15 bosons on Haldane's sphere at 2l = 8 with gate-screened repulsion

N = 15 bosons share the 9 orbitals of one Landau level on a sphere, a finite shell with l = 4. That is the value 2l = (2/3) N − 2 of the Read–Rezayi ν = 3/2 state. With n_m the number of pairs of angular momentum 2l − m (m even), and Haldane's pseudopotentials V_m as coefficients,
H = 0.5898 n₀ + 0.0922 n₂ + 0.0477 n₄ + 0.0348 n₆ + 0.031 n₈.
These are the rounded values for 1/r − 1/√(r² + 4) (in units of e²/εℓ) in the n = 0 Landau level, with r the chord in magnetic lengths ℓ and radius √4. There is no neutralizing background. Bound the ground-state energy E.

Bounds are rounded outwards (lower ones down, upper ones up), and the certificate's constant down. Gaps come from the printed numbers.

The 5 numbers n_m ≥ 0 sum to 105. Spread evenly over the pair states they give 27.67, the mean energy of all 490,314 states. The occupations 300090003 of the L_z orbitals give E ≤ 19.79. An unrestricted condensate (60 ms) gives E ≤ 21.11. The best vector in 12,346 occupation states (0.3 s) gives E ≤ 17.36. Gaps to the best upper bound are given as shares of the 10.31 gained below that mean.

Minimizing ⟨H⟩ over mean n_m, under conditions that every state obeys, bounds E from below. The rank-k density multipole has the square G_k = 15 + 2 Σ R_k(m) n_m ≥ 0, where the 6j symbol in R_k(m) = 9(−1)^m{4 4 8−m; 4 4 k} makes it a polynomial in x = (8 − m)(9 − m)/40 − 1: R₁ = x, R₂ = (120 x² + 3 x − 40)/77.
With G₁ alone, the minimum 8.64 has n₂ = 900/11 and n₄ = 255/11, where R₁ ≈ 0.050, −0.500 and G₁ = 0. Dually, with rounded multipliers, every V_m ≥ 0.0881 + 0.0809 R₁, and Σ R_k n_m ≥ −7.5, so E ≥ 105·0.0881 − 7.5·0.0809 ≥ 8.64.
With G₁ and G₂ alone, the minimum 14.98 has n₀ = 40/3, n₂ = 70 and n₈ = 65/3, where R₂ ≈ 0.509, −0.514, 1.000 and G₁ = G₂ = 0. Dually, again with rounded multipliers, every V_m ≥ 0.1845 + 0.3693 R₁ + 0.2157 R₂, so E ≥ 105·0.1845 − 7.5·0.5850 ≥ 14.98.
With G₁, …, G₃ alone, the minimum 16.42 has n₀ = 220/13, n₂ = 635/11, n₄ ≈ 5.35 and n₆ = 25, where R₃ ≈ 0.255, −0.155, 0.474, −0.217 and G₁ = G₂ = G₃ = 0.
Each row gives the bound, and the multipole that its minimum violates most, both from unrounded n_m.
conditions | E ≥ | gap | worst multipole | time
G_k, k ≤ 1 | 8.64 | 85% | G₂ = −76 | <1 ms
G_k, k ≤ 2 | 14.98 | 23% | G₃ = −43 | <1 ms
G_k, k ≤ 3 | 16.42 | 9.1% | all ≥ 0 | <1 ms
Onsager's choice, subtracting the potential's own multipole expansion, gives 14.60 (gap 27%).

A rounded certificate for the full linear program subtracts
0.16 G₁ + 0.109 G₂ + 0.042 G₃
from H, leaving the constant −4.66500 and pair energies ≥ 0.20002. So E ≥ 105·0.20002 − 4.66500 ≥ 16.33. The best trial state's excess of 1.03 over that sits, by unrounded values, in G₃ (55%), G₂ (32%), n₂ (6%) and n₈ (4%), with the other 3% in smaller terms. The unrounded certificate, which isn't printed, proves the stronger 16.42.

In all, 16.42 ≤ E ≤ 17.36, with the lower bound from the unrounded certificate.

The mean n_m at each optimum, and the structure factor from all the unrounded n_m (uncertified):
m | x | spread evenly | linear program | best trial
0 | 0.80 | 39.67 | 16.92 | 19.19
2 | 0.05 | 30.33 | 57.73 | 49.44
4 | −0.50 | 21.00 | 5.35 | 17.06
6 | −0.85 | 11.67 | 25.00 | 16.80
8 | −1.00 | 2.33 | 0 | 2.51
G_k/15 for k = 1, …, 8, linear program: 0, 0, 0, 3.33, 5.54, 1.17, 2.54, 2.81.
Best trial: 0.00, 0.20, 0.89, 3.09, 3.82, 2.40, 2.48, 2.73.

Adding ⟨H⟩ ≤ 17.36 and extremizing each quantity proves that every ground state has 16.92 ≤ ⟨n₀⟩ ≤ 19.37, 45.54 ≤ ⟨n₂⟩ ≤ 58.42, 16.35 ≤ ⟨G₅⟩ ≤ 83.45 and G₁ ≤ 5.81. As L(L + 1) = 20 G₁, its angular momentum is L ≤ 10, out of a possible 60.